Random isotopes in a harmonic kagome bilayer: the zero-point energy

Atoms of mass 1 on the infinite kagome bilayer (one layer directly above the other) have one displacement x each. A site has 4 in-plane bonds and 1 interlayer bond. A bond costs ½K(x_i − x_j)², with K = 2 (in-plane) and 1 (interlayer). Independently, with probability 1/2, each atom has its mass multiplied by 1/2.
Bound the quantum ground-state energy per atom, e, with ħ = 1.

Bounds and ranges, including those in percent, are rounded outwards (lower ends down, upper ends up). Gaps and other percentages come from the printed bounds.

Let ξ = 1 or 2 be the factor on an atom's inverse mass, so that ξ_k = ⟨ξᵏ⟩ = 3/2, 5/2, 9/2, 17/2, 33/2. With D the force-constant matrix in mass-weighted coordinates, e = ½ tr √D per atom. This is 1.444967 to 1.444988 if every ξ = 1, and 2.043492 to 2.043522 if every ξ = 2. It is jointly concave in the ξ's and, as a trace norm, jointly convex in their square roots. By Jensen's inequality, the uniform crystal with ξ = 3/2 gives e ≤ 1.76975, and that with ξ = 1.457 ≤ ⟨√ξ⟩² gives e ≥ 1.74416. The latter is also the energy of two pure domains, up to rounding.

At most μ₀ = 1 mode per atom can have ω > 0. The moments μ_k = tr Dᵏ per atom are sums over closed walks on the atoms. Staying has the weight 9/m, and stepping along a bond −K/m. Using one atom j times brings a factor ξ_j:
μ₁ = 9ξ₁ = 27/2
μ₂ = 81ξ₂ + 17ξ₁² = 963/4
μ₃ = 729ξ₃ + 459ξ₁ξ₂ − 32ξ₁³ = 19575/4
μ₄ = 6561ξ₄ + 5508ξ₁ξ₃ + 2819ξ₂² − 704ξ₁²ξ₂ + 32ξ₁⁴ = 427073/4
μ₅ = 59049ξ₅ + 61965ξ₁ξ₄ + 64890ξ₂ξ₃ − 2880ξ₁²ξ₃ − 3520ξ₁ξ₂² − 160ξ₁⁵ = 9723999/4

Now 2e sums ω over the modes, and μ_k sums ω²ᵏ. By Hölder's inequality, e ≤ ½√(μ₀μ₁) ≤ 1.8372 and e ≥ ½√(μ₁³/μ₂) ≥ 1.5984. Polynomials that are nonnegative for ω ≥ 0 and have no odd power beyond ω, summed over the modes, do better:
(ω − 3)²(ω − 5)²(ω² + 16ω + 79) = ω⁶ − 83ω⁴ + 3811ω² − 15360ω + 17775 ≥ 0, so 30720e ≤ 17775μ₀ + 3811μ₁ − 83μ₂ + μ₃, or e ≤ 1.7623.
ω(ω − 3)²(ω − 5)²(79ω³ + 1264ω² + 7201ω + 15360) = 79ω⁸ − 5597ω⁶ + 145549ω⁴ − 2066175ω² + 3456000ω ≥ 0, so 6912000e ≥ 2066175μ₁ − 145549μ₂ + 5597μ₃ − 79μ₄, or e ≥ 1.7083.

Such polynomials with n double roots need the moments up to μ_2n, and the best roots are Gauss nodes. The moments are exact, from an expansion in the fluctuations of ξ with the listed number of terms.
n | μ_2n/μ_(2n−1) | terms | e ≥ | e ≤ | gap/upper bound | seconds from n − 1 to n
2 | 21.8 | 309 | 1.711 | 1.759 | 2.7% | 0.002
3 | 23.4 | 2082 | 1.7333 | 1.7496 | 0.93% | 0.006
4 | 24.3 | 13162 | 1.7402 | 1.7474 | 0.41% | 0.02
5 | 24.8 | 80002 | 1.7424 | 1.7465 | 0.23% | 0.1
6 | 25.2 | 479389 | 1.74362 | 1.74602 | 0.14% | 0.9
7 | 25.4 | 2827036 | 1.74422 | 1.74580 | 0.091% | 7
In all, 1.74422 ≤ e ≤ 1.74580.

The random mixture lies at most 0.091% above two pure domains. At other probabilities, with n = 6 or the domains for the lower bound:
probability | μ₁ | μ₂ | e ≥ | e ≤ | excess over domains
0.1 | 9.9 | 125.87 | 1.50481 (domains) | 1.50583 | at most 0.068%
0.25 | 11.25 | 168.3125 | 1.59459 (domains) | 1.59611 | at most 0.095%
0.75 | 15.75 | 315.3125 | 1.89386 (domains) | 1.89530 | at most 0.076%
0.9 | 17.1 | 361.07 | 1.98363 (domains) | 1.98455 | at most 0.046%